Cluster expansion of a lattice gas on the 1/5-depleted square lattice: how to share the energy among clusters

The infinite 1/5-depleted square lattice consists of the integer points (x, y) with x + 2y not divisible by 5, with metric R² = x² + y². Each site has an occupation n = 0 or 1, and H = Σ V nᵢnⱼ + Σ W nᵢnⱼnₖ − Σ μ nᵢ, counting each pair once, with couplings labelled by symmetry class. W₁ acts on every image of the right triangle (1,0), (0,1), (1,1) (1 per site). W₂ acts on every image of the right triangle (1,0), (2,0), (1,1) (1 per site).

class | R² | example | pairs per site
1 | 1 | (1,0) to (2,0) | 1
1′ | 1 | (0,1) to (1,1) | 1/2

Bound the ground-state energy per site, E₀, for (V₁, V₁′, W₁, W₂, μ) = (5, −4, −1, 1, 7), (3, −3, −1, 1, 4) and (5, 2, 2, 1, 17).

With spatial averages θ = ⟨n⟩, P = ⟨nᵢnⱼ⟩ and T = ⟨nᵢnⱼnₖ⟩, the energy per site is E = V₁P₁ + (1/2)V₁′P₁′ + W₁T₁ + W₂T₂ − μθ. If a cluster's energy ε averages to E over its symmetry images, then E₀ ≥ min ε. Equal shares divide each coefficient by the number of such terms in the cluster. Optimized shares, from a linear program, move weight between terms that are congruent under the lattice's symmetries. Consistent marginals also allow differences of congruent products that are not in H, which average to zero too. Every bound is checked exactly on all states. The clusters need not be nested, and a site's letter also stands for its value.

sites | cluster | terms in θ, P₁, P₁′, T₁, T₂ | states up to symmetry
4 | a (1,0), b (0,1), c (1,1), d (2,1) | 4, 2, 1, 1, 1 | 16
8 | a (1,−1), b (1,0), c (2,0), d (3,0), e (0,1), f (1,1), g (2,1), k (2,2) | 8, 4, 4, 4, 4 | 70
10 | a (−1,0), b (1,0), c (2,0), d (−1,1), e (0,1), f (1,1), g (2,1), k (−1,2), l (0,2), m (2,2) | 10, 8, 3, 4, 8 | 528

The 4-site cluster can be checked by hand. The table below lists its states up to symmetry, with their sums of the terms in θ, P₁, P₁′, T₁, T₂, and their energies.
For (5, −4, −1, 1, 7), equal shares for (θ, P₁, P₁′, T₁, T₂) are (−7/4, 5/2, −2, −1, 1), which gives ε₁ ≥ −23/4. Adding −(13/12)d − (7/12)c + (7/4)b − (1/12)a, which averages to 0, gives ε₁′ ≥ −14/3.
For (3, −3, −1, 1, 4), equal shares are (−1, 3/2, −3/2, −1, 1), which gives ε₂ ≥ −4. Adding −d + b, which averages to 0, gives ε₂′ ≥ −3.
For (5, 2, 2, 1, 17), equal shares are (−17/4, 5/2, 1, 2, 1), which gives ε₃ ≥ −51/4. Adding (7/4)d − (41/12)c + (19/12)b + (1/12)a, which averages to 0, gives ε₃′ ≥ −28/3.

abcd | sums of its terms | 4ε₁ | 6ε₁′ | 2ε₂ | 2ε₂′ | 4ε₃ | 6ε₃′
0000 | 0, 0, 0, 0, 0 | 0 | 0 | 0 | 0 | 0 | 0
0001 | 1, 0, 0, 0, 0 | −7 | −17 | −2 | −4 | −17 | −15
0010 | 1, 0, 0, 0, 0 | −7 | −14 | −2 | −2 | −17 | −46
0011 | 2, 1, 0, 0, 0 | −4 | −16 | −1 | −3 | −24 | −46
0100 | 1, 0, 0, 0, 0 | −7 | 0 | −2 | 0 | −17 | −16
0101 | 2, 0, 0, 0, 0 | −14 | −17 | −4 | −4 | −34 | −31
0110 | 2, 0, 1, 0, 0 | −22 | −26 | −7 | −5 | −30 | −56
0111 | 3, 1, 1, 0, 0 | −19 | −28 | −6 | −6 | −37 | −56
1000 | 1, 0, 0, 0, 0 | −7 | −11 | −2 | −2 | −17 | −25
1001 | 2, 0, 0, 0, 0 | −14 | −28 | −4 | −6 | −34 | −40
1010 | 2, 1, 0, 0, 0 | −4 | −10 | −1 | −1 | −24 | −56
1011 | 3, 2, 0, 0, 1 | 3 | −6 | 2 | 0 | −27 | −50
1100 | 2, 0, 0, 0, 0 | −14 | −11 | −4 | −2 | −34 | −41
1101 | 3, 0, 0, 0, 0 | −21 | −28 | −6 | −6 | −51 | −56
1110 | 3, 1, 1, 1, 0 | −23 | −28 | −8 | −6 | −29 | −54
1111 | 4, 2, 1, 1, 1 | −16 | −24 | −5 | −5 | −32 | −48

For (5, −4, −1, 1, 7), take particles only where 2x − y ≡ 1, 4 mod 5 (4-site cell). Its moments (θ, P₁, P₁′, T₁, T₂) are (1/2, 0, 1/2, 0, 0), so E₀ ≤ −9/2. The table gives a lowest state of each cluster under equal shares, and its lower bounds. Gaps, in brackets, are relative to the ordering energy (a uniformly random configuration’s energy minus this one’s), −11/4 + 9/2 = 7/4. Consistent marginals gain nothing over optimized shares on these clusters.

sites | lowest state | equal | optimized
4 | 1110 | −23/4 (71%) | −14/3 (9.5%)
8 | 10111101 | −25/4 (100%) | −9/2
10 | 1101111011 | −117/20 (77%) | −9/2

So E₀ = −9/2. On 4 sites equal shares pick 1110, which, averaged over the cluster's symmetries, gives ⟨b⟩ = 1 but ⟨d⟩ = 0, although these are congruent.

For (3, −3, −1, 1, 4), take vacancies only where 3x + y ≡ 2, 3 mod 10 (8-site cell). Its moments are (3/4, 1/2, 3/4, 1/2, 1/4), so E₀ ≤ −23/8. Gaps, in brackets, are relative to the ordering energy, −13/8 + 23/8 = 5/4. Consistent marginals gain nothing over optimized shares on these clusters.

sites | lowest state | equal | optimized
4 | 1110 | −4 (90%) | −3 (10%)
8 | 10111101 | −15/4 (70%) | −23/8
10 | 1101111011 | −79/20 (86%) | −23/8

So E₀ = −23/8.

For (5, 2, 2, 1, 17), take vacancies only where 2x − y ≡ 1, 4, 8, 12 mod 15 (12-site cell). Its moments are (2/3, 1/3, 1/3, 0, 1/6), so E₀ ≤ −55/6. Gaps, in brackets, are relative to the ordering energy, −53/8 + 55/6 = 61/24. Consistent marginals gain nothing over optimized shares on these clusters.

sites | lowest state | equal | optimized
4 | 1101 | −51/4 (141%) | −28/3 (6.6%)
8 | 10111101 | −49/4 (121%) | −55/6
10 | 1110101111 | −631/60 (53%) | −55/6

So E₀ = −55/6. On 4 sites equal shares pick 1101, which gives ⟨c⟩ = 0 but ⟨d⟩ = 1.

The linear programs for the two largest clusters took 0.06 s on 8 sites and 0.2 s on 10 sites.